How much frustration a ferromagnet on the pendant-spin prismatic pentagonal lattice survives, J = (−1, −0.5, J₃, −0.25, −0.25)

Spins 1/2 sit on the infinite prismatic pentagonal lattice with one extra site hanging from every site. Its 2D cell has six sites (A, B1, B2, C1, C2, D), and B2(−1,0) is B2 shifted by (−1,0) cells. Each cell's eight bonds form five symmetry classes:
class 1, J₁ = −1: B1–B2, B1–B2(−1,0) (making chains)
class 2, J₂ = −0.5: A–B1, A–B2(0,−1) (making three-site paths)
class 3, J₃ > 0: A–A(1,0) (making chains)
class 4, J₄ = −0.25: B1–C1, B2–C2 (to the pendant sites, making dimers)
class 5, J₅ = −0.25: A–D (to the pendant sites, making dimers)
H = Σ J Sᵢ·Sⱼ counts each bond once, with ħ = 1. Bound J₃*, the largest J₃ at which the fully polarized state is a ground state.

Bounds are rounded outwards (lower ones down, upper ones up). Gaps come from the printed bounds.

Let p₁, p₂, p₃, p₄, p₅ average the singlet projector Π = 1/4 − S·S by class. A cell's energy exceeds the polarized state's by 2p₁ + p₂ − J₃p₃ + 0.5 p₄ + 0.25 p₅. Three spins obey aΠ₁₂ + bΠ₂₃ ≥ Π₁₃/(1/a + 1/b) for a, b > 0, like conductances in series. The path A–B2(0,−1)–B1(1,−1)–B2(1,−1)–A(1,0) spans a class-3 bond. Sharing each ferromagnetic coupling among that path's symmetry copies gives 1 to each of its two class-1 bonds and 1/2 to each of its two class-2 bonds. So J₃* ≥ 1/(2 × 1 + 2 × 2) = 1/6.

To test a magnon, tilt the spins by small angles proportional to u = 5, 1, 1, 1, 1, 5 on A, B1, B2, C1, C2, D, changing sign with each step along the first axis. A bond's Π is then proportional to (Δu)², and by class Σ(Δu)² is 4, 2 × 4² = 32, 100, 0 and 0. So J₃* ≤ (4 + 0.5 × 32)/100 = 1/5 = 0.2.

This optimized state lies below the polarized one for J₃ over its entry, by interval arithmetic.
state | J₃* ≤
one magnon, with Bloch phases (166°, 83°) per cell | 0.198
A search for compact bound states of two, three or four magnons found none that beats one magnon.

Spread the coefficients of 2p₁ + p₂ − J₃p₃ + 0.5 p₄ + 0.25 p₅ over a cluster to make an operator W, perhaps with added terms whose weights cancel over equivalent places. If W ≥ 0, then summing its symmetry copies shows that no state lies below the polarized one, so J₃* ≥ J₃. Here are two of 38 clusters tried with tuned weights, each the best trade-off of bound and simplicity in its size range:
I, a pentagon with three of its twelve neighbours: A, B1, B2, B1(1,0), A(1,0), C2, D, D(1,0)
II, B1 with its four neighbours and seven further sites: B1, C1, A, D, B2, B2(−1,0), B1(1,0), B1(−1,0), A(1,0), A(−1,0), A(0,1), A(−1,1)
The table has the best J₃ at which a search by Newton's method certified each, to 0.001, with the number of free weights in brackets.
cluster | sites | equal weights | tuned weights | added pair terms | added four-site terms | gap relative to 0.198 | seconds
I | 8 | 0.166 | none free | none free | none free | 16% | 0.2
II | 12 | 0.157 | 0.185 (4) | 0.197 (12) | not run | 0.51% | 0.8

At J₃ = 0.18, number the sites of II from 1 to 12 and share out these weights evenly:
Π, class 1, total 2: 1.267 over 1–5, 1–6; 0.733 over 5–7, 6–8
Π, class 2, total 1: 0.308 over 1–3; 0.368 over 5–11, 6–12; 0.324 over 7–9, 8–10
Π, class 3, total −0.18: −0.115 over 3–9, 3–10; −0.065 over 11–12
Π, class 4, total 0.5: 0.5 over 1–2
Π, class 5, total 0.25: 0.25 over 3–4
Interval Cholesky factorization proves W ≥ 0.0013 outside the polarized multiplet, where it vanishes, so J₃* ≥ 0.18. The table's 0.185 comes from a separate certificate at that J₃, with the weights tuned to seven decimals.

The best lower bound is the table's entry for II with added pair terms, whose certificate isn't printed. So 0.197 ≤ J₃* ≤ 0.198. The two sides are only 0.001 apart.